Glauber dynamics of a lattice gas on the anisotropic triangular lattice

Every site of the anisotropic triangular lattice (each site has 4 slanted bonds and 2 horizontal bonds) has a particle (●) or none (○). A configuration's weight has a factor 2 per slanted bond with both ends occupied, 3/2 per horizontal bond with both ends occupied and 1/2 per particle. At rate 1 each site is redrawn given the rest. Bound the generator's least nonzero decay rate Δ, for all large periodic systems whose sides are multiples of 6 cells.

All bounds and ranges are rounded outwards (lower limits down, upper ones up). The percentage width comes from the printed bounds.

Dobrushin's bound. A one-site difference between two coupled copies heals at rate 1. It spreads to a neighbour no faster than its influence, the total variation by which it changes that neighbour's law. So Δ ≥ 1 − Σ influence. Throughout, outside neighbours are treated as independent, even if shared or adjacent, which only adds cases. A site's law, as one neighbour (the partner) changes, with one row for each value of its odds:
other neighbours | odds ●:○ without the partner | P(●) if the partner is ●, ○ | influence
slanted bond (largest only):
slanted ●●○, horizontal ●○ | 3:1 | 6/7, 3/4 | 3/28
slanted ●●○, horizontal ○○ | 2:1 | 4/5, 2/3 | 2/15
slanted ●○○, horizontal ●● | 9:4 | 9/11, 9/13 | 18/143
slanted ●○○, horizontal ●○ | 3:2 | 3/4, 3/5 | 3/20
slanted ●○○, horizontal ○○ | 1:1 | 2/3, 1/2 | 1/6
slanted ○○○, horizontal ●● | 9:8 | 9/13, 9/17 | 36/221
slanted ○○○, horizontal ●○ | 3:4 | 3/5, 3/7 | 6/35
slanted ○○○, horizontal ○○ | 1:2 | 1/2, 1/3 | 1/6
horizontal bond (largest only):
slanted ●●●○, horizontal ● | 6:1 | 9/10, 6/7 | 3/70
slanted ●●●○, horizontal ○ | 4:1 | 6/7, 4/5 | 2/35
slanted ●●○○, horizontal ● | 3:1 | 9/11, 3/4 | 3/44
slanted ●●○○, horizontal ○ | 2:1 | 3/4, 2/3 | 1/12
slanted ●○○○, horizontal ● | 3:2 | 9/13, 3/5 | 6/65
slanted ●○○○, horizontal ○ | 1:1 | 3/5, 1/2 | 1/10
slanted ○○○○, horizontal ● | 3:4 | 9/17, 3/7 | 12/119
slanted ○○○○, horizontal ○ | 1:2 | 3/7, 1/3 | 2/21
Here 1 − (4·6/35 + 2·12/119) gives Δ ≥ 67/595.

Pairs. Minus the generator is a sum H of projectors hₓ = 1 − (conditional average over site x), which commute unless adjacent, so H² ≥ H + Σ{h,h′} over bonds. Also {h,h′} ≥ −c(h + h′), with c the two sites' maximal correlation given the rest. The largest distinct values:
bond | their odds without each other | joint weights | c²
slanted | 3:4, 3:4 | [[9,6], [6,8]] | 36²/(15·14·15·14) = 36/1225
horizontal | 3:4, 3:4 | [[27,24], [24,32]] | 288²/(51·56·51·56) = 144/14161
So the largest c on each bond equals the largest influence, and this gains nothing on Dobrushin.

The coefficient of h may depend on the other sites, which h leaves alone. An exact check shows {h,h′} + ah + a′h′ ≥ 0 with these a, listed by the site's odds without its partner, for partner ●, ○:
slanted bond: 9:1 → 0.12, −0.02; 9:2 → 0.16, −0.02; 9:4 → 0.22, −0.01; 9:8 → 0.3, 0.01; 6:1 → 0.14, −0.02; 4:1 → 0.15, −0.01; 3:1 → 0.18, −0.01; 3:2 → 0.25, 0.01; 3:4 → 0.36, 0.06; 2:1 → 0.21, 0.01; 1:1 → 0.3, 0.05; 1:2 → 0.46, 0.16
horizontal bond: 12:1 → 0.07, −0.01; 8:1 → 0.05, 0; 6:1 → 0.08, −0.01; 4:1 → 0.08, 0; 3:1 → 0.1, 0; 3:2 → 0.17, −0.01; 3:4 → 0.27, −0.01; 2:1 → 0.14, 0; 1:1 → 0.22, −0.01; 1:2 → 0.36, −0.02
Over its bonds, a site's a add up, for example, to −0.02 + 3·0.18 − 0.01 + 0.08 = 0.59 amid slanted ●●●○, horizontal ●○; −2·0.02 + 2·0.22 + 2·0.1 = 0.6 amid slanted ●●○○, horizontal ●●; −2·0.01 + 2·0.25 + 0 + 0.14 = 0.62 amid slanted ●●○○, horizontal ●○; −0.01 + 3·0.21 + 2·0 = 0.62 amid slanted ●●●○, horizontal ○○; 2·0.01 + 2·0.3 + 2·0 = 0.62 amid slanted ●●○○, horizontal ○○; −3·0.01 + 0.3 + 2·0.17 = 0.61 amid slanted ●○○○, horizontal ●●; 3·0.01 + 0.36 − 0.01 + 0.22 = 0.6 amid slanted ●○○○, horizontal ●○. The largest possible sum is 0.62, so Δ ≥ 0.38.

Clusters. A semidefinite program shares the products in H² among the bonds and the connected sets of k sites, so that each set's Σb{h,h′} + Σah is ≥ 0 for every boundary. Then Δ ≥ 1 − Σa, summed over the sets that contain a site.
k | shapes | boundary cases | Δ ≥ (each a constant) | Δ ≥ (each a depends on the neighbours) | unknowns in the latter | seconds
2 | 2 | 133 | 0.112 | 0.426 | 44 | 0.1
3 | 4 | 2394 | 0.133 | 0.489 | 274 | 5
Without the positive products of non-neighbours, k = 3 gives 0.462.

Upper bound. Δ ≤ ⟨H²⟩/⟨H⟩ for any test function. Take Σεₓuₓ, with u = 1, 0 on ●, ○ and ε of one sign. With dₓ = hₓuₓ, the ratio is 1 + 2Σ_bonds Re(ε*ε′)⟨dd′⟩/Σ_sites |ε|²⟨d²⟩. Each average lies between its extremes over all boundary conditions of a surrounding patch:
patch | ⟨d²⟩ | ⟨dd′⟩ slanted | ⟨dd′⟩ horizontal | Δ ≤
10 sites (0.04 s) | 0.063 to 0.123 | −0.0127 to −0.0037 | −0.00787 to −0.00201 | 0.847
14 sites (0.07 s) | 0.0647 to 0.0955 | −0.00925 to −0.00382 | −0.00472 to −0.00209 | 0.797
20 sites (0.9 s) | 0.0655 to 0.0758 | −0.00591 to −0.00393 | −0.00333 to −0.00213 | 0.737
Per cell, the last is 1 + (−4·0.00393 − 2·0.00213)/(0.0758). So 0.489 ≤ Δ ≤ 0.737, a width of 34% of the upper bound.